A Lovász matrix for six Pauli strings on three qubits

Each site has a spin ½ with Pauli matrices X, Y, Z, and a string is a product of these. Enclose the lowest eigenvalue E₀ of
  (a) H = −Z₂ + Z₃ − Z₁Z₃ + X₂Y₃ + Y₁Z₂X₃ + X₁Y₂Z₃
  (b) H = −Z₂ − 3Z₃ + Z₁Z₃ − 3X₂Y₃ + Y₁Z₂X₃ + 3X₁Y₂Z₃
  (c) H = −4Z₂ + Z₃ + 3Z₁Z₃ + 4X₂Y₃ − 2Y₁Z₂X₃ + X₁Y₂Z₃

Bounds are rounded outwards (lower ones down, upper ones up). Percentages come from the rounded numbers as printed.

(a) These terms anticommute:
  Z₂ with X₂Y₃, X₁Y₂Z₃
  Z₃ with X₂Y₃, Y₁Z₂X₃
  Z₁Z₃ with X₂Y₃, X₁Y₂Z₃
  Y₁Z₂X₃ with X₁Y₂Z₃
On any set of mutually anticommuting strings P, Σ⟨P⟩² ≤ 1, because the operator Σ⟨P⟩P has the mean Σ⟨P⟩² and squares to that same number. These inequalities can be added with weights. The weighted sets
  1 × {Z₃, Y₁Z₂X₃}
  1 × {Z₁Z₃, X₁Y₂Z₃}
  1 × {Z₂, X₂Y₃}
add up to ⟨Z₂⟩² + ⟨Z₃⟩² + ⟨Z₁Z₃⟩² + ⟨X₂Y₃⟩² + ⟨Y₁Z₂X₃⟩² + ⟨X₁Y₂Z₃⟩² ≤ 3. By Cauchy–Schwarz, with each squared coupling divided by its coefficient in that sum,
  ⟨H⟩² ≤ 3·(1 + 1 + 1 + 1 + 1 + 1) = 18,
so E₀ ≥ −3√2 ≥ −4.2427.

The strings X₂Y₃, Z₂, X₁Y₂Z₃, Y₁Z₂X₃, Z₃ form an odd cycle in which only neighbours anticommute, so such sets need not be optimal. Write H = Σ hₖPₖ, in the order of H's terms. For a real symmetric N ⪰ 0, the operator Σ NₖₗPₖPₗ is a sum of squares, and the entries of anticommuting pairs drop out of it. With Nₖₗ = −4hₖhₗ for commuting pairs, take N =
  [9, 4, −4, −1, 4, −1]
  [4, 8, 4, 0, 5, −4]
  [−4, 4, 9, −1, 4, −1]
  [−1, 0, −1, 6, −4, −4]
  [4, 5, 4, −4, 8, 1]
  [−1, −4, −1, −4, 1, 5]
It is positive semidefinite, since
  xᵀNx = (1/6)(−x₁ − x₃ + 6x₄ − 4x₅ − 4x₆)² + (1/21)(−5x₁ − 12x₂ − 5x₃ − 5x₅ + 7x₆)² + (1/56)(8x₁ + 8x₂ + 8x₃ + 15x₅)² + (1/8)x₅² + (13/2)(x₁ − x₃)².
All cross terms cancel in 4H² + Σ NₖₗPₖPₗ = 4·6 + 45. So H² ≤ 69/4 and E₀ ≥ −√69/2 ≥ −4.1534.

For an upper bound, take the state (unnormalized, with Z = 1 on ↑):
  (1 − 3i)|↑↑↑⟩ + (−1 − 2i)|↑↓↓⟩ − 7|↓↑↓⟩ − i|↓↓↑⟩ on sites 1, 2 and 3, with ⟨Z₂⟩ = ⟨Z₁Z₃⟩ = 53/65, ⟨Z₃⟩ = −43/65, ⟨X₂Y₃⟩ = −24/65, ⟨X₁Y₂Z₃⟩ = −6/13, ⟨Y₁Z₂X₃⟩ = −44/65
This gives ⟨H⟩ = −53/65 − 43/65 − 53/65 − 24/65 − 44/65 − 6/13 = −19/5 = −3.8.

Hence −4.1534 ≤ E₀ ≤ −3.8, a gap of 9.3% of the trial energy's depth below the spectrum's mean (at 0). Numerically (uncertified) E₀ ≈ −3.8253, so the lower bound has 93% of the slack.

(b) The weighted sets
  1 × {Z₂, X₁Y₂Z₃}
  1 × {Y₁Z₂X₃, X₁Y₂Z₃}
  1 × {Z₁Z₃, X₁Y₂Z₃}
  3 × {Z₃, X₂Y₃}
add up to ⟨Z₂⟩² + 3⟨Z₃⟩² + ⟨Z₁Z₃⟩² + 3⟨X₂Y₃⟩² + ⟨Y₁Z₂X₃⟩² + 3⟨X₁Y₂Z₃⟩² ≤ 6. By Cauchy–Schwarz,
  ⟨H⟩² ≤ 6·(1 + 9/3 + 1 + 9/3 + 1 + 9/3) = 72,
so E₀ ≥ −6√2 ≥ −8.4853.

With Nₖₗ = −4hₖhₗ for commuting pairs, take N =
  [14, −12, 4, −5, 4, −9]
  [−12, 36, 12, 25, −1, 36]
  [4, 12, 15, 4, −4, 10]
  [−5, 25, 4, 32, 12, 36]
  [4, −1, −4, 12, 12, 8]
  [−9, 36, 10, 36, 8, 45]
It is positive semidefinite, since
  xᵀNx = (1/12)(4x₁ − x₂ − 4x₃ + 12x₄ + 12x₅ + 8x₆)² + (1/20)(−9x₁ + 26x₂ + 8x₃ + 20x₄ + 28x₆)² + (1/105)(14x₁ + 4x₂ + 22x₃ + 7x₆)² + (1/108)(27x₁ − 2x₂ + 24x₃)² + (11/189)(5x₂ + 3x₃)² + (17/36)x₂².
All cross terms cancel in 4H² + Σ NₖₗPₖPₗ = 4·30 + 154. So H² ≤ 137/2 and E₀ ≥ −√274/2 ≥ −8.2765.

For an upper bound, take the state:
  (2 + i)|↑↑↓⟩ + (1 − 4i)|↑↓↑⟩ + 7|↓↑↑⟩ + 2i|↓↓↓⟩ on sites 1, 2 and 3, with ⟨Z₂⟩ = 11/25, ⟨Z₃⟩ = 19/25, ⟨Z₁Z₃⟩ = −11/25, ⟨X₂Y₃⟩ = 46/75, ⟨X₁Y₂Z₃⟩ = −64/75, ⟨Y₁Z₂X₃⟩ = −6/25
This gives ⟨H⟩ = −11/25 − 3·(19/25) − 11/25 − 3·(46/75) − 6/25 + 3·(−64/75) = −39/5 = −7.8.

Hence −8.2765 ≤ E₀ ≤ −7.8, a gap of 6.1% of the trial energy's depth below the spectrum's mean (at 0). Numerically E₀ ≈ −7.8136, so the lower bound has 97% of the slack.

(c) The weighted sets
  3 × {Z₃, Y₁Z₂X₃}
  1 × {Y₁Z₂X₃, X₁Y₂Z₃}
  2 × {Z₁Z₃, X₁Y₂Z₃}
  8 × {Z₂, X₂Y₃}
  4 × {Z₁Z₃, X₂Y₃}
add up to 8⟨Z₂⟩² + 3⟨Z₃⟩² + 6⟨Z₁Z₃⟩² + 12⟨X₂Y₃⟩² + 4⟨Y₁Z₂X₃⟩² + 3⟨X₁Y₂Z₃⟩² ≤ 18. By Cauchy–Schwarz,
  ⟨H⟩² ≤ 18·(16/8 + 1/3 + 9/6 + 16/12 + 4/4 + 1/3) = 117,
so E₀ ≥ −3√13 ≥ −10.8167.

With Nₖₗ = −3hₖhₗ for commuting pairs, take N =
  [61, 12, 36, −12, −24, 2]
  [12, 13, −9, −5, −18, −3]
  [36, −9, 55, 9, 18, −3]
  [−12, −5, 9, 19, 24, −12]
  [−24, −18, 18, 24, 42, −9]
  [2, −3, −3, −12, −9, 11]
It is positive semidefinite, since
  xᵀNx = (1/11)(2x₁ − 3x₂ − 3x₃ − 12x₄ − 9x₅ + 11x₆)² + (1/715)(−108x₁ − 91x₂ + 63x₃ + 65x₄ + 156x₅)² + (3/5)(−2x₁ + x₂ − 3x₃ − x₅)² + (2/3653)(276x₁ + 281x₃)² + (61/281)x₁².
All cross terms cancel in 3H² + Σ NₖₗPₖPₗ = 3·47 + 201. So H² ≤ 114 and E₀ ≥ −√114 ≥ −10.6771.

For an upper bound, take the state:
  7|↑↑↓⟩ + 2i|↑↓↑⟩ + (−1 + 4i)|↓↑↑⟩ + (1 + i)|↓↓↓⟩ on sites 1, 2 and 3, with ⟨Z₂⟩ = ⟨Y₁Z₂X₃⟩ = 5/6, ⟨Z₃⟩ = −5/12, ⟨Z₁Z₃⟩ = −5/6, ⟨X₂Y₃⟩ = −19/36, ⟨X₁Y₂Z₃⟩ = −1/4
This gives ⟨H⟩ = −4·(5/6) − 5/12 + 3·(−5/6) + 4·(−19/36) − 2·(5/6) − 1/4 = −185/18 ≤ −10.2777.

Hence −10.6771 ≤ E₀ ≤ −10.2777, a gap of 3.9% of the trial energy's depth below the spectrum's mean (at 0). Numerically E₀ ≈ −10.3494, so the lower bound has 82% of the slack.